Casimir bounds for spins 5/2 on a square gyrobicupola

All 16 sites have spin s = 5/2. H = Σ J Sᵢ·Sⱼ over 32 bonds:
J = 1 on the path 1–2–…–8, 1–8, 1–9, 1–16, 2–9, 2–13, 3–10, 3–13, 4–10, 4–14, 5–11, 5–14, 6–11, 6–15, 7–12, 7–15, 8–12, 8–16, 9–10, 9–12, 10–11, 11–12, 13–14, 13–16, 14–15, 15–16
Bound E₀, the lowest of its 2.8×10¹² energies, by splitting H into solvable pieces.

Bounds, including those in the coupled state's steps, are rounded outwards (lower ones down, upper ones up). Gaps, the slack and its shares come from the printed numbers.

If H is a sum of pieces, E₀ is at least the sum of their lowest eigenvalues. S(A) sums the spins on the sites A, so S(A)² = Σ s(s+1) + 2Σ Sᵢ·Sⱼ. Two such spins of sizes a and b, coupled to c (written a ⊗ b → c), have S(A)·S(B) = [c(c+1) − a(a+1) − b(b+1)]/2. Images are under the 16 symmetries generated by (1 2)(3 8)(4 7)(5 6)(10 12)(13 16)(14 15) and (1 8 7 6 5 4 3 2)(9 16 12 15 11 14 10 13).

Minimizing each bond, E₀ ≥ −32×(5/2)×(5/2 + 1) = −280. That would need S₁·S(2,8,9,16) = −4×8.75 = −35, below its minimum −27.5.

A star is a site with some of its neighbours. A linear program shares the couplings among stars:
  0.5 S₁·S(2,8,9,16) ≥ −0.5×(5/2)×(10 + 1) = −13.75 [8 images]
  0.5 S₉·S(1,2,10,12) ≥ −0.5×(5/2)×(10 + 1) = −13.75 [8 images]
Pairs in several pieces get their full J: 2×0.5 = 1 on 1–2, 1–9, 9–10 (and pairs equivalent by symmetry). So E₀ ≥ −8×13.75 − 8×13.75 = −220. No weights do better: ⟨Sᵢ·Sⱼ⟩ = −6.25 on 1–2, 9–10; −7.5 on 1–9 (and images) obeys all such inequalities at this energy. But it makes S(1,2,9)² = 26.25 + 2×(−6.25 − 2×7.5) = −16.25, below its minimum 0.75.

Adding triangles:
  0.5 S(1,2,9)² ≥ 0.5×(1/2)×(3/2) = 0.375 [8 images]
  0.5 S₉·S(10,12) ≥ −0.5×(5/2)×(5 + 1) = −7.5 [8 images]
Pairs in several pieces get their full J: 2×0.5 = 1 on 9–10 (and pairs equivalent by symmetry). Subtract the squares' s(s+1) terms, 12×8.75 = 105. So E₀ ≥ 8×0.375 − 8×7.5 − 105 = −162. Bicliques such as S(1,12)·S(8,9) gain nothing.

S(A)², S(B)² and S(A)·S(B) commute, so mixed pieces are solvable too, bonded or not:
  −(23/500) S(1,9)·S(3,10,11,13) + (3/200) S(1,9)² + (3/125) S(3,10,11,13)² is least at 0 ⊗ 0 → 0: −(23/500)×0 + (3/200)×0 + (3/125)×0 = 0 [16 images]
  −(6/125) S(1,9)·S(3,13,15,16) + (17/1000) S(1,9)² + (23/1000) S(3,13,15,16)² is least at 5 ⊗ 5 → 10: −(6/125)×25 + (17/1000)×30 + (23/1000)×30 = 0 [16 images]
  (213/500) S₁·S(2,8,9,16) + (47/500) S(2,8,9,16)² is least at 5/2 ⊗ 5 → 5/2: (213/500)×(−15) + (47/500)×30 = −357/100 [8 images]
  −(11/125) S(1,2)·S(9,10,12) + (3/100) S(1,2)² + (9/200) S(9,10,12)² is least at 5 ⊗ 9/2 → 19/2: −(11/125)×(45/2) + (3/100)×30 + (9/200)×(99/4) = 27/800 [8 images]
  (79/250) S₉·S(1,2,10,12) + (11/250) S(1,2,10,12)² is least at 5/2 ⊗ 8 → 11/2: (79/250)×(−45/2) + (11/250)×72 = −1971/500 [8 images]
  −(89/250) S₉·S₁₁ ≥ −(89/250)×(5/2)×(5/2) = −89/40; likewise S₁₀·S₁₂, S₁₃·S₁₅ and S₁₄·S₁₆
Pairs in several pieces get their full J: 2×213/500 + 11/125 + 3/50 = 1 on 1–2; 47/250 − 2×23/500 − 2×6/125 = 0 on 1–3; 213/500 + 79/250 + 47/250 + 2×6/125 + 23/500 + 17/500 + 3/100 − 6/125 − 11/125 = 1 on 1–9; 11/125 + 6/125 + 23/500 − 23/500 − 6/125 − 11/125 = 0 on 1–10; 23/500 − 23/500 = 0 on 1–11; 47/250 + 11/125 − 2×23/500 − 2×6/125 − 11/125 = 0 on 1–12; 2×79/250 + 2×9/100 + 2×6/125 + 4×23/500 − 2×23/500 = 1 on 9–10; 2×9/100 + 2×11/125 + 4×23/500 − 4×23/500 − 89/250 = 0 on 9–11; 47/250 + 2×6/125 − 2×23/500 − 4×6/125 = 0 on 9–13; 2×6/125 − 2×6/125 = 0 on 9–14 (and pairs equivalent by symmetry). Subtract the squares' s(s+1) terms, (1251/125)×(35/4) = 8757/100. So E₀ ≥ −8×357/100 + 8×27/800 − 8×1971/500 − 4×89/40 − 8757/100 = −19537/125.

Any state's mean energy bounds E₀ from above. A collinear state with 4, 8, 9, 11, 13, 15 down frustrates 1–2, 1–16, 2–3, 3–10, 5–6, 5–14, 6–7, 7–12 and gives −24×6.25 + 8×6.25 = −100. In a coupled state Sᵢ acts as gᵢS(A) (projection theorem), with g = 1 at first. Joining A to B adds the energy K times the product S(A)·S(B), where K = Σ J gᵢgⱼ over the bonds between them:
  Align S(4,8) to 5: g = 1/2.
  Align S(7,14,16) to 15/2: g = 1/3.
  Align S(9,11) to 5: g = 1/2.
  Align S(10,12) to 5: g = 1/2.
  S(7,14,16) with S₁₅, 15/2 ⊗ 5/2 → 5: product (30 − 63.75 − 8.75)/2 = −21.25, K = 3×1×(1/3) = 1, energy −21.25; g scales by (63.75 − 21.25)/30 = 17/12 and −5/12.
  S₁ with S₂, 5/2 ⊗ 5/2 → 3: product (12 − 8.75 − 8.75)/2 = −2.75, K = 1, energy −2.75; g scales by 1/2 and 1/2.
  S₃ with S(7,14,15,16), 5/2 ⊗ 5 → 15/2: product (63.75 − 8.75 − 30)/2 = 12.5, K = 0, energy 0; g scales by (8.75 + 12.5)/63.75 = 1/3 and 2/3.
  S(1,2) with S(10,12), 3 ⊗ 5 → 8: product (72 − 12 − 30)/2 = 15, K = 0, energy 0; g scales by (12 + 15)/72 = 3/8 and 5/8.
  S(3,7,14,15,16) with S₁₃, 15/2 ⊗ 5/2 → 5: product (30 − 63.75 − 8.75)/2 = −21.25, K = 1×(1/3) + 2×1×(17/54) = 26/27, energy −1105/54; g scales by (63.75 − 21.25)/30 = 17/12 and −5/12.
  S(3,7,13,14,15,16) with S(4,8), 5 ⊗ 5 → 5: product (30 − 30 − 30)/2 = −15, K = 1×(17/36)×(1/2) + 3×1×(289/648)×(1/2) = 391/432, energy −1955/144; g scales by 1/2 and 1/2.
  S(3,4,7,8,13,14,15,16) with S(9,11), 5 ⊗ 5 → 10: product (110 − 30 − 30)/2 = 25, K = 0, energy 0; g scales by 1/2 and 1/2.
  S(1,2,10,12) with S(3,4,7,8,9,11,13,14,15,16), 8 ⊗ 10 → 2: product (6 − 72 − 110)/2 = −88, K > 0.60305, energy < −53.068; g scales by (72 − 88)/6 = −8/3 and 11/3.
  S(1,2,3,4,7…16) with S₅, 2 ⊗ 5/2 → 3/2: product (3.75 − 6 − 8.75)/2 = −5.5, K = 1×(11/24) + 1×(11/12) + 1×(3179/7776) > 1.7838, energy < −9.810; g scales by (6 − 5.5)/3.75 = 2/15 and 13/15.
  S(1…5,7…16) with S₆, 3/2 ⊗ 5/2 → 1: product (2 − 3.75 − 8.75)/2 = −5.25, K = 1×(13/15) + 1×(3179/58320) + 1×(11/90) + 1×(−187/3888) > 0.9953, energy < −5.225.
So E₀ ≤ −21.25 − 2.75 − 1105/54 − 1955/144 − 53.068 − 9.810 − 5.225 < −126.14, with S = 1.

method | certified E₀ | relative gap to −139.03
32 bonds | ≥ −280.00 | 101%
+ 176 stars | ≥ −220.00 | 58%
+ 8 triangles | ≥ −162.00 | 17%
+ 10 bicliques | ≥ −162.00 | 17%
60 pieces as above | ≥ −156.30 | 12%
best mixed pieces found on pairs, ≤ 6 connected sites, stars or bicliques (0.2 s) | ≥ −155.50 | 12%
SDP, ⟨O†O⟩ ≥ 0 for O linear in the spins (12 moments, <0.1 s) | ≥ −175.01 | 26%
SDP, O quadratic (518 moments, 1 s) | ≥ −144.89 | 4.2%
collinear | ≤ −100.00 | 28%
coupled | ≤ −126.14 | 9.3%
matrix-product state (80 multiplets kept, S = 0, 10 s) | ≤ −139.03 | 0

Uncertified ⟨Sᵢ·Sⱼ⟩, averaged over images, in the matrix-product state (coupled state in brackets): −3.60 (−2.63) on 1–2, −3.57 (−3.13) on 1–9, −6.64 (−6.88) on 9–10. The last split's slack, −139.03 + 156.296 = 17.266, divides among its pieces by how far their means in that state (from unrounded correlations) exceed their minima:
piece | mean | minimum | share with images
0.426 S₁·S(2,8,9,16) + 0.094 S(2,8,9,16)² | −3.06 | −3.57 | 24%
−0.046 S(1,9)·S(3,10,11,13) + 0.015 S(1,9)² + 0.024 S(3,10,11,13)² | 0.24 | 0 | 22%
−0.048 S(1,9)·S(3,13,15,16) + 0.017 S(1,9)² + 0.023 S(3,13,15,16)² | 0.23 | 0 | 21%
−0.088 S(1,2)·S(9,10,12) + 0.03 S(1,2)² + 0.045 S(9,10,12)² | 0.41 | 27/800 | 17%
0.316 S₉·S(1,2,10,12) + 0.044 S(1,2,10,12)² | −3.68 | −3.942 | 12%
−0.356 S₉·S₁₁ | −2.08 | −2.225 | 3%
Rounding makes the shares total 99%.